A two-electron InN quantum dot in a magnetic field

Two electrons move in a continuous plane with ħω₀ = 10 meV of parabolic confinement and a perpendicular field of 3 T. InN is modelled by one band with m* = 0.07, dielectric constant 15 and |g*| = 1.7, taking 1 hartree = 27211.4 meV and μ_B = 0.057884 meV/T as exact. Is the ground state a singlet or a triplet?

Bounds on ε, on energies and on the fields at which levels change order are rounded outwards (lower ones down, upper ones up). Percentages come from the printed bounds.

In meV, ½ħω_c = 0.057884 × 3/0.07 = 2.48074, ħω = √(10² + 2.48074²) = 10.3031, and the effective hartree is 27211.4 × 0.07/15² = 8.46577. So the relative motion is p² + r²/4 + λ/r with λ = √(8.46577/10.3031) = 0.906461. If λ/r raises its lowest level of angular momentum m by ε, the energy is 10.3031(2 + m + ε) − 2.48074m, less 1.7 × 0.057884 × 3 = 0.29521 for the triplets of odd m. Only m ≥ 0 can win.

In the free state, Bazley gives ε ≥ min(λ/⟨r⟩, 2), and first order ε ≤ λ⟨r⟩/(2m + 1). The tangent 1/r ≥ 3/2a − r²/2a³ leaves an oscillator.
m | ⟨r⟩ | Bazley | a | tangent | first order
0 | √(π/2) | 0.723 | 1.6 | 0.8498 + 1(√0.5574 − 1), so 0.596 | 1.137
1 | (3/2)√(π/2) | 0.482 | 2.1 | 0.6475 + 2(√0.8042 − 1), so 0.441 | 0.569
2 | (15/8)√(π/2) | 0.385 | 2.5 | 0.5439 + 3(√0.8840 − 1), so 0.364 | 0.427

Now let f be that state times n powers of r. Rayleigh–Ritz gives upper bounds, and the inner projection λ/r ≥ λ|g⟩⟨g|r|g⟩⁻¹⟨g|, on the functions g = (free Hamiltonian − energy)f, gives lower ones.
m | at λ = 0 | simple bounds | n = 8
0 | 20.606 | [28.055, 32.321] | [30.10874, 30.10875]
1 | 28.133 | [33.099, 33.996] | [33.72871, 33.72872]
2 | 36.251 | [40.217, 40.651] | [40.54944, 40.54945]
The tangent at a = 2.9 puts m = 3 above 47.047 even with the Zeeman term, and rises by about 7.4 for each further m. So the ground state is the m = 0 singlet, with the m = 1 triplet 3.61996 to 3.61998 meV higher. The simple bounds already decide among the listed m.

The first five m have these energies at other fields, where a higher m may lie lower.
B (T) | ħω | λ | m = 0 | m = 1 | m = 2 | m = 3 | m = 4
0 | √(100 + 0²) = 10.00 | 0.9201 | [29.337, 29.338] | [35.508, 35.509] | [44.233, 44.234] | [53.557, 53.558] | [63.125, 63.126]
0.75 | √(100 + 0.6202²) = 10.02 | 0.9192 | [29.386, 29.387] | [34.878, 34.879] | [43.074, 43.075] | [51.723, 51.724] | [60.763, 60.764]
1.5 | √(100 + 1.2404²) = 10.077 | 0.9166 | [29.532, 29.533] | [34.372, 34.373] | [42.075, 42.076] | [50.086, 50.087] | [58.636, 58.637]
4.5 | √(100 + 3.721²) = 10.67 | 0.8907 | [31.038, 31.039] | [33.544, 33.545] | [39.613, 39.614] | [45.419, 45.420] | [52.364, 52.365]
6 | √(100 + 4.9615²) = 11.163 | 0.8708 | [32.284, 32.285] | [33.771, 33.772] | [39.207, 39.208] | [44.102, 44.103] | [50.437, 50.438]
9 | √(100 + 7.4422²) = 12.465 | 0.8241 | [35.549, 35.550] | [35.246, 35.247] | [39.714, 39.715] | [43.092, 43.093] | [48.516, 48.517]

These selected pairs of levels provably change order:
m | n | between (T) | width/upper end | time
0 and 1 | 2 | 8.425 and 8.479 | 0.64% | 0.36 s
0 and 1 | 3 | 8.4546 and 8.4572 | 0.031% | 0.30 s
0 and 1 | 4 | 8.45597 and 8.45614 | 0.0020% | 0.27 s
0 and 1 | 6 | 8.45605 and 8.45606 | 0.00012% | 0.30 s
1 and 3 | 8 | 33.55257 and 33.55258 | 3.0×10⁻⁵% | 0.33 s